Lowest level of a hexomino with free and hard walls

· · A ·
B C D E
F · · ·

In the union of these 6 unit squares, a particle has the energy ∫|∇ψ|² + ∮αψ², so that ∂ψ/∂n + αψ = 0 on the boundary. Here α = ∞ (hard, ψ = 0) along the right of F, the bottom of CDE and the left of A; and α = 0 (free, or Neumann) on every other wall. Bound the lowest eigenvalue λ, in the continuum. How does λ respond to a change of one wall?

Bounds are rounded outwards (lower ones down, upper ones up). Gaps come from the printed bounds.

Along a straight run of squares, the energy per unit probability is at least the lowest level of an interval with the same length and end coefficients.

direction | runs | length | α at the ends | level ≥
along x | A, F | 1 | 0, ∞ | 2.467
along x | BCDE | 4 | 0, 0 | 0
along y | AD | 2 | 0, ∞ | 0.616
along y | BF | 2 | 0, 0 | 0
along y | C, E | 1 | 0, ∞ | 2.467

No square's two runs are cheaper than B's, so slicing gives only λ ≥ 0.

From above, try a piecewise bilinear ψ with these corner values:

 ·  ·  0  0  ·
17 12  0  0  0
14  0  0  0  0
 9  0  ·  ·  ·

Summed over A to F, ∫|∇ψ|² = (0 + 960 + 576 + 0 + 0 + 856)/6 = 1196/3 and ∫ψ² = (0 + 4620 + 576 + 0 + 0 + 1612)/36 = 1702/9. So λ ≤ 78/37 ≤ 2.109.

Hersch's method gives each shared edge its own number p, and adds p∫ψ² over that edge to the energy on one side and −p∫ψ² on the other, which changes nothing in total. Each square then separates into intervals with these Robin coefficients at their ends (α at walls), and λ is at least the lowest square's level. The table gives each interval's two coefficients and its ground state, with rounded constants and coordinates measured within the square, and adds up the exact levels, each rounded down.

square | x ends: ground state | y ends: ground state | level ≥
A | (∞, 0): sin(πx/2) | (−0.8, 0): cosh(1.03(1−y)) | 2.467 − 1.066 = 1.401
B | (0, 1): cos(0.860x) | (0.8, 0): cos(0.791(1−y)) | 0.740 + 0.625 = 1.365
C | (−1, 1.5): sinh(0.929(1−x) + 0.72) | (∞, 0): sin(πy/2) | −0.864 + 2.467 = 1.603
D | (−1.5, 0.8): cosh(1.54(1−x) + 0.57) | (∞, 0.8): sin(1.96y) | −2.385 + 3.836 = 1.451
E | (−0.8, 0): cosh(1.03(1−x)) | (∞, 0): sin(πy/2) | −1.066 + 2.467 = 1.401
F | (0, ∞): cos(πx/2) | (0, −0.8): cosh(1.03y) | 2.467 − 1.066 = 1.401

Hence λ ≥ 1.365, set by B. Subdividing tightens this. Each row below uses the optimal p on its grid for the lower bound, and Rayleigh–Ritz with piecewise biquadratic functions for the upper one. Graded parts grow as 1:3:5:… from both ends.

parts per side | numbers p | functions | lower | upper | gap/upper | time
1 | 5 | 27 | 1.406 | 1.642 | 14% | 7 ms
2 equal | 34 | 103 | 1.488 | 1.617 | 8.0% | 10 ms
4 graded | 164 | 399 | 1.552 | 1.600 | 3.0% | 30 ms
8 graded | 712 | 1567 | 1.578 | 1.596 | 1.1% | 80 ms
16 graded | 2960 | 6207 | 1.5885 | 1.5941 | 0.35% | 0.4 s

With a single wall changed, the same two methods give these enclosures of λ, for seven of the ten walls.

wall | α | lower | upper
left of A | ∞ → 0 | 0.9121 | 0.9133
bottom of CDE | ∞ → 0 | 0.518 | 0.535
right of F | ∞ → 0 | 0.637 | 0.677
top of E | 0 → ∞ | 1.587 | 1.597
top of BC | 0 → ∞ | 2.781 | 2.784
right of A | 0 → ∞ | 1.588 | 1.597
top of A | 0 → ∞ | 1.587 | 1.596